Cutting planes from counting electrons and coupling spins: 7 electrons in 6 orbitals of AsO at 1.58 Å

AsO, with its nuclei 1.58 Å apart along z. We keep 7 electrons in 6 localized ROHF/def2-TZVP orbitals of the doublet, and freeze the other 34. Filled in the mean field: 1 = πx(As–O), 2 = πy(As–O), 3 = σ(As–O). Half filled: 4 = πx*(As–O). Empty: 5 = πy*(As–O), 6 = σ*(As–O).

H = Σ h_pq E_pq + ½ Σ (pq|rs)(E_pq E_rs − δ_qr E_ps), where E_pq = a_p†a_q + b_p†b_q, and a and b annihilate up and down electrons. Our bounds are for this finite model, defined by these rounded integrals, with h_pq = h_qp, (pq|rs) = (qp|rs) = (rs|pq) and all others zero. All energies are in millihartree.
h11 = −3706, h22 = −3566, h33 = −4550, h44 = −2233, h55 = −2537, h66 = −2651, h14 = 475, h25 = 649, h36 = 642
(11|11) = 635, (11|22) = 547, (11|33) = 630, (11|44) = 331, (11|55) = 378, (11|66) = 445, (22|22) = 569, (22|33) = 602, (22|44) = 314, (22|55) = 397, (22|66) = 433, (33|33) = 836, (33|44) = 355, (33|55) = 420, (33|66) = 540, (44|44) = 372, (44|55) = 333, (44|66) = 339, (55|55) = 384, (55|66) = 368, (66|66) = 427
(12|12) = 26, (13|13) = 77, (14|14) = 68, (15|15) = 10, (16|16) = 24, (23|23) = 74, (24|24) = 7, (25|25) = 113, (26|26) = 25, (34|34) = 9, (35|35) = 16, (36|36) = 122, (45|45) = 18, (46|46) = 18, (56|56) = 24
(11|14) = −127, (11|25) = −144, (11|36) = −136, (22|14) = −95, (22|25) = −140, (22|36) = −116, (33|14) = −99, (33|25) = −130, (33|36) = −166, (44|14) = 18, (44|25) = 9, (44|36) = 5, (55|14) = −17, (55|25) = −21, (55|36) = −26, (66|14) = −37, (66|25) = −50, (66|36) = −66
(12|15) = −11, (12|24) = −6, (12|45) = 10, (13|16) = −15, (13|34) = −15, (13|46) = 24, (14|25) = 72, (14|36) = 68, (15|24) = 8, (15|45) = 2, (16|34) = 13, (16|46) = 2, (23|26) = −9, (23|35) = −21, (23|56) = 32, (24|45) = 5, (25|36) = 89, (26|35) = 17, (26|56) = 3, (34|46) = 1, (35|56) = −3

How far can a lower bound on the energy E of the lowest doublet be raised by linear inequalities that can be derived by hand, with no new matrix conditions? The variational 2-RDM (two-electron reduced density matrix) lower bound, or bootstrap, is a semidefinite program. Its unknowns are the one- and two-body moments (expectation values), and it minimizes ⟨H⟩ under conditions that the true state meets. The moments that it finds, the minimizer, need not be those of any state. They can be taken real, and averaged over spin rotations and the changes of orbitals' signs that leave H unchanged. For an open shell, averaging over rotations makes the program smaller but the bound weaker. We start with the sum rules ⟨N⟩ = 7, ⟨E_pq N⟩ = 7⟨E_pq⟩ and ⟨S²⟩ = ¾, and with ⟨O†O⟩ ≥ 0 for every O that removes two electrons (the P condition), adds two (Q) or moves one (G). At each step we try several further conditions, and keep the cheapest that gains at least two thirds as much as the best.

For orbital 1, say, n1 = E11, m1 = 2 − n1, q1 = n1 − 1, S1 is its spin, and z1, s1 and d1 project on zero, single and double occupation. A configuration lists the number of electrons in each orbital. The upper bound comes from a truncated configuration-interaction (CI) trial state, here CI with a fixed number of electrons in each group of orbitals (3 in {1,4}, 2 in {2,5}, 2 in {3,6}), at −15215.462. Its main configurations, with their weights rounded down, are 222100 93.2%, 202120 2.6%, 112210 1.4%, 212110 0.94%, 211111 0.75%, 122200 0.32%. We build several such states with the help of full CI, which is affordable here, and pick one with a small error. Full CI also guides the search, by showing how much is left to gain. Numbers are computed in floating point unless they are called proved. Proved bounds are rounded outwards. Unproved energies and gains can be off by 1 in their last digit, as we round them so that they add up. Working uses the printed numbers, an expectation value given without working uses the unrounded moments, and a 0 may be a small number rounded.

Step 1. P, Q and G give −15223.152, which leaves a gap of 7.690. We show a few of the moments, rounded, in units of 10⁻⁴. We mostly pick ones that differ a lot from the trial state's, or that a test below depends on.
moment | meaning | trial state | minimizer
d6 | σ*(As–O) doubly occupied | 26 | 76
n5 | electrons in πy*(As–O) | 883 | 1385
q4 | excess electrons in πx*(As–O) | 215 | −145
m1q4 | holes in πx(As–O) times excess electrons in πx*(As–O) | 215 | 224
m2n5 | holes in πy(As–O) times electrons in πy*(As–O) | 1450 | 1736
m2n6 | holes in πy(As–O) times electrons in σ*(As–O) | 93 | 246
E41E52 | electrons from πx(As–O) to πx*(As–O) and from πy(As–O) to πy*(As–O) | −1575 | −1893
Against the trial state, the minimizer changes the terms of H that move no electrons by +9.24. Among the others, it saves most on moving two electrons from πx(As–O) and πy(As–O) to πx*(As–O) and πy*(As–O) (−4.65), then an electron from πx(As–O) to πx*(As–O) (−3.50), then a pair from πx(As–O) to σ*(As–O) (−2.12).

To find the numbered tests, we scan thousands of simple inequalities at the minimizer, and pick a few that it breaks, favouring short ones with a large estimated gain.

(1) An odd number of electrons in πy(As–O), σ(As–O), πy*(As–O) and σ*(As–O) leaves a net spin. With Y = m2 + m3 − n5 − n6 + 1 and T = S2 + S3 + S5 + S6, Y + 2Tz is odd, so its square is at least 1, and averaging over rotations gives 3Y² + 4T² ≥ 3.
⟨Y²⟩ = ⟨1 + 3 m2 + 3 m3 − n5 − n6 + 2 z2 + 2 z3 + 2 d5 + 2 d6 + 2 m2m3 − 2 m2n5 − 2 m2n6 − 2 m3n5 − 2 m3n6 + 2 n5n6⟩ = 10000 + 3(978) + 3(176) − 1385 − 230 + 2(291) + 2(34) + 2(382) + 2(76) + 2(102) − 2(1736) − 2(246) − 2(120) − 2(276) + 2(235) = 9331
⟨T²⟩ = ⟨¾ s2 + ¾ s3 + ¾ s5 + ¾ s6 + 2 S2·S3 + 2 S2·S5 + 2 S2·S6 + 2 S3·S5 + 2 S3·S6 + 2 S5·S6⟩ = ¾(397) + ¾(107) + ¾(622) + ¾(77) + 2(−53) + 2(−165) + 2(26) + 2(8) + 2(−57) + 2(−53) ≈ 314
⟨3Y² + 4T² − 3⟩ = 3(9331) + 4(314) − 30000 = −751, which is impossible. The trial state gives 266. Mixing in 751/1017 ≈ 74% of the trial state would repair it, so alone it can close at most that much of the gap.

(2) X = m1 − q4, or 3 less the electrons in πx(As–O) and πx*(As–O), takes integer values, so X² ≥ X.
⟨X⟩ = ⟨m1 − q4⟩ = 315 − (−145) = 460
⟨X²⟩ = ⟨1 + m1 + 2 z1 − s4 − 2 m1q4⟩ = 10000 + 315 + 2(43) − 9701 − 2(224) = 252
⟨½X(X − 1)⟩ = ½(252) − ½(460) = −104, which is impossible. The trial state gives 0.

(3) The spin of σ*(As–O) can't pair fully with σ(As–O) and πy*(As–O) at once. They have spin j ≤ 1, and its product with a spin ½ is at least −(j + 1)/2. So S6·(S3 + S5) ≥ −s6.
⟨s6 + S3·S6 + S5·S6⟩ = 77 + (−57) + (−53) = −33, which is impossible. The trial state gives 11.2. So alone it can close at most 33/44.2 ≈ 75% of the gap.

A triangle inequality says that the probabilities of an occupation pattern on three spin orbitals and of its opposite have a nonnegative sum.
A condition's cost is its number of Lagrange multipliers: one for an equation or inequality, and r(r + 1)/2 for each spin block with r rows, which makes 2034 for P, Q and G. Its gain is the rise in the bound when we add it and solve again.
condition | cost | gain
(1) alone | 1 | 0.604
(2) alone | 1 | 0.169
(3) alone | 1 | 0.228
(1), (2) and (3) | 3 | 0.775
(2) for every choice of orbitals | 15 | 0.169
(3) for every choice of orbitals | 60 | 0.229
all triangle inequalities | 440 | 0.488
We keep (1) alone, and the gap falls to 7.086.

Step 2.
moment | meaning | trial state | minimizer
d6 | σ*(As–O) doubly occupied | 26 | 72
n5 | electrons in πy*(As–O) | 883 | 1352
q4 | excess electrons in πx*(As–O) | 215 | −106
m1n6 | holes in πx(As–O) times electrons in σ*(As–O) | 27 | 199
E41E52 | electrons from πx(As–O) to πx*(As–O) and from πy(As–O) to πy*(As–O) | −1575 | −1875

(4) An odd number of electrons in πx(As–O), σ(As–O) and σ*(As–O) leaves a net spin. With Y = m1 + m3 − n6 − 1 and T = S1 + S3 + S6, Y + 2Tz is odd, so 3Y² + 4T² ≥ 3.
⟨Y²⟩ = ⟨1 − m1 − m3 + 3 n6 + 2 z1 + 2 z3 + 2 d6 + 2 m1m3 − 2 m1n6 − 2 m3n6⟩ = 10000 − 319 − 172 + 3(225) + 2(47) + 2(30) + 2(72) + 2(41) − 2(199) − 2(256) = 9654
⟨T²⟩ = ⟨¾ s1 + ¾ s3 + ¾ s6 + 2 S1·S3 + 2 S1·S6 + 2 S3·S6⟩ = ¾(224) + ¾(112) + ¾(81) + 2(−23) + 2(3) + 2(−64) ≈ 145
⟨3Y² + 4T² − 3⟩ = 3(9654) + 4(145) − 30000 = −458, which is impossible. The trial state gives 72.

(5) W = S3·S6 − S2·S6 vanishes unless σ*(As–O) has an unpaired electron. If only orbital 3 has one too, W ≥ −¾, and if only 2 has, W ≥ −¼. If both have, W is 0 in the quartet and ±½√3 in the doublets. So, rounding down, W ≥ −⅞ s6.
⟨⅞ s6 + S3·S6 − S2·S6⟩ = ⅞(81) + (−64) − 37 ≈ −30, which is impossible. The trial state gives 6.9. So alone it can close at most 30/36.9 ≈ 81% of the gap.

(6) The spin of πy(As–O) can couple to σ*(As–O) only while that holds one electron, and S2·S6 is −¾ in a singlet and ¼ in a triplet. So S2·S6 ≤ ¼ s6.
⟨¼ s6 − S2·S6⟩ = ¼(81) − 37 = −16.75, which is impossible. The trial state gives 9.4. So alone it can close at most 16.75/26.15 ≈ 64% of the gap.

condition | cost | gain
(4) alone | 1 | 0.196
(5) alone | 1 | 0.169
(6) alone | 1 | 0.077
(4), (5) and (6) | 3 | 0.315
(4) for every choice of orbitals | 20 | 0.205
(6) for every choice of orbitals | 30 | 0.077
(3) for every choice of orbitals | 60 | 0.154
(5) for every choice of orbitals | 120 | 0.169
all triangle inequalities | 440 | 0.240
We keep (4), (5) and (6), and the gap falls to 6.771.

Step 3.
moment | meaning | trial state | minimizer
n5 | electrons in πy*(As–O) | 883 | 1324
q4 | excess electrons in πx*(As–O) | 215 | −112
m1n6 | holes in πx(As–O) times electrons in σ*(As–O) | 27 | 164
m2n5 | holes in πy(As–O) times electrons in πy*(As–O) | 1450 | 1665
E41 | an electron from πx(As–O) to πx*(As–O) | 369 | 520

(7) An odd number of electrons in πx(As–O), σ(As–O), πx*(As–O) and σ*(As–O) leaves a net spin. With Y = m1 + m3 − q4 − n6 and T = S1 + S3 + S4 + S6, Y + 2Tz is odd, so 3Y² + 4T² ≥ 3.
⟨Y²⟩ = ⟨1 + m1 + m3 + n6 + 2 z1 + 2 z3 − s4 + 2 d6 + 2 m1m3 − 2 m1q4 − 2 m1n6 − 2 m3q4 − 2 m3n6 + 2 q4n6⟩ = 10000 + 321 + 171 + 242 + 2(44) + 2(31) − 9590 + 2(70) + 2(39) − 2(206) − 2(164) − 2(−19) − 2(253) + 2(−14) = 276
⟨T²⟩ = ⟨¾ s1 + ¾ s3 + ¾ s4 + ¾ s6 + 2 S1·S3 + 2 S1·S4 + 2 S1·S6 + 2 S3·S4 + 2 S3·S6 + 2 S4·S6⟩ = ¾(234) + ¾(109) + ¾(9590) + ¾(103) + 2(−20) + 2(−86) + 2(5) + 2(−3) + 2(−64) + 2(7) = 7205
⟨3Y² + 4T² − 3⟩ = 3(276) + 4(7205) − 30000 = −352, which is impossible. The trial state gives 68. So alone it can close at most 352/420 ≈ 84% of the gap.

(8) X = n5 − m2, the electrons in πy(As–O) and πy*(As–O) less 2, takes integer values, so X² ≥ X.
⟨X⟩ = ⟨n5 − m2⟩ = 1324 − 963 = 361
⟨X²⟩ = ⟨m2 + n5 + 2 z2 + 2 d5 − 2 m2n5⟩ = 963 + 1324 + 2(278) + 2(380) − 2(1665) = 273
⟨½X(X − 1)⟩ = ½(273) − ½(361) = −44, which is impossible. The trial state gives 0.

condition | cost | gain
(7) alone | 1 | 0.090
(8) alone | 1 | 0.028
(8) for every choice of orbitals | 15 | 0.028
(3) for every choice of orbitals | 60 | 0.019
all triangle inequalities | 440 | 0.027
We keep (7) alone, and the gap falls to 6.681.

In one more step we solve with 3 conditions, but the one that we would keep narrows the gap by under 1%. We stop without it.

Erdahl's T1 condition is ⟨O†O + OO†⟩ ≥ 0 for any sum O of products of three annihilators. The three-body terms cancel. T2 is like T1, but for products of a creator followed by two annihilators. T2′ extends T2 by letting each of its two squares add its own single annihilators, on any of the same orbitals, to O.
These three additions cost 5, and close 13% of the gap. Leaving out each addition in turn would lose 0.879, 0.233 and 0.090. For comparison, P, Q and G would leave 4.609 with all of T1 at a cost of 2695, or 1.496 with all of T2′ at a cost of 30201. On top of all of T2′, our inequalities would add next to nothing.

For the member of the multiplet with Sz = S, which S₊ annihilates, instead of the average over rotations, P, Q and G alone would cost 5772 and leave an energy gap of 3.290.

For the conditions that we kept, the Lagrange multipliers write H as a constant plus terms with nonnegative expectation values (a sum-of-squares certificate, too long to print). Rounding them and the trial state, checking in exact arithmetic and rounding the result outwards proves −15222.144 ≤ E ≤ −15215.461.
Evaluating the certificate in the trial state shows where the remaining gap is, rounded so as to add up: 0.861 in P, 1.837 in Q, 3.543 in G, 0.322 in (1), 0.085 in (4), (5) and (6) and 0.033 in (7). Full CI gives −15216.575, so 1.113 of the gap is the trial state's own error.